The best order of 4 unequal line charges on a ring

4 classical particles move on a circle of radius 1: 2 of kind A (charge q = 4), 1 of kind B (charge q = 6) and 1 of kind C (charge q = 9). A pair at chord distance r adds −qq′ ln r. Find the order in the ground state, and enclose its energy E₀.

Bounds, including the cost of other orders, are rounded outwards (lower ones down, upper ones up), and the closest rival's energy down and its slack up. Percentages come from the printed bounds.

Clusters first. Each pair is best off diametrically opposite, which gives AA 1 × (−11.0904), AB 2 × (−16.6355), AC 2 × (−24.9533), BC 1 × (−37.4299). So E₀ ≥ −131.70. The sum of a triple's three such pair energies has the minimum (certified as below) AAB −35.436 (×1), AAC −49.763 (×1), ABC −64.091 (×2). Each pair lies in 2 triples, and dividing the total by 2 gives E₀ ≥ −106.70.

In a fixed cyclic order a pair's angle θ stays between 0 and 2π, and with r = 2 sin(θ/2) its energy has a second derivative of at least (1/4)qq′. Under shifts δ with Σqδ = 0, the pairs' Taylor terms ½ × (1/4)qq′(δ − δ′)² add up to (23/8)Σqδ², as Σq = 23. So trial angles with net torques G (per radian) bound their whole order by E ≥ E_trial − Σ (2/23)G²/q. Take ABAC at 0, 80, 160, 260 degrees. For each later particle, a row gives the distance, the pair energy and the torque on that particle, each calculated from the angles.
A₁ | 1.286, −6.029, 14.301 | 1.97, −10.845, 1.411 | 1.532, −15.359, −15.104
B₂ | 1.286, −6.029, 14.301 | 2, −37.43, 0
A₃ | 1.532, −15.359, 15.104
particle | G | slack
A₁ | −0.608 | 0.0080
B₂ | 0 | 0
A₃ | 0.608 | 0.0080
C₄ | 0 | 0
The rows' pair energies sum to −32.233 − 43.459 − 15.359. The minimum for ABAC is therefore in [−91.067, −91.050].

trial for ABAC | lower | upper | gap/(Σ_pairs qq′)
equal spacing | −91.7 | −90.1 | 0.84%
equilibrium rounded to 5° | −91.067 | −91.050 | 0.0089%
equilibrium rounded to 1° | −91.06054 | −91.06039 | 7.9×10⁻⁵%
equilibrium rounded to 0.1° | −91.0604799 | −91.0604754 | 2.4×10⁻⁶%
Here Σ_pairs qq′ = 190. Measured from the final upper bound, the cluster bounds leave 21% and 8.2%.

The closest rival, AABC, taken at 0, 67, 148, 261, has the torques −0.154, 0.247, −0.38, 0.287, so it can't go below its energy less its slack, −90.943 − 0.005 = −90.948. Certifying all 2 orders (up to rotation and reflection) at their equilibria, in interval arithmetic, took under 0.01 s.
rank | order | spacings, each to the nearest degree | E, at least
1 | ABAC | 81, 81, 99, 99 | −91.0604782
2 | AABC | 67, 80, 114, 99 | −90.945
The first equilibrium's energy is at most −91.0604781. So −91.0604782 ≤ E₀ ≤ −91.0604781, and the ground state is ABAC. Any inequivalent order costs at least 0.11 more, about 0.058% of Σ_pairs qq′.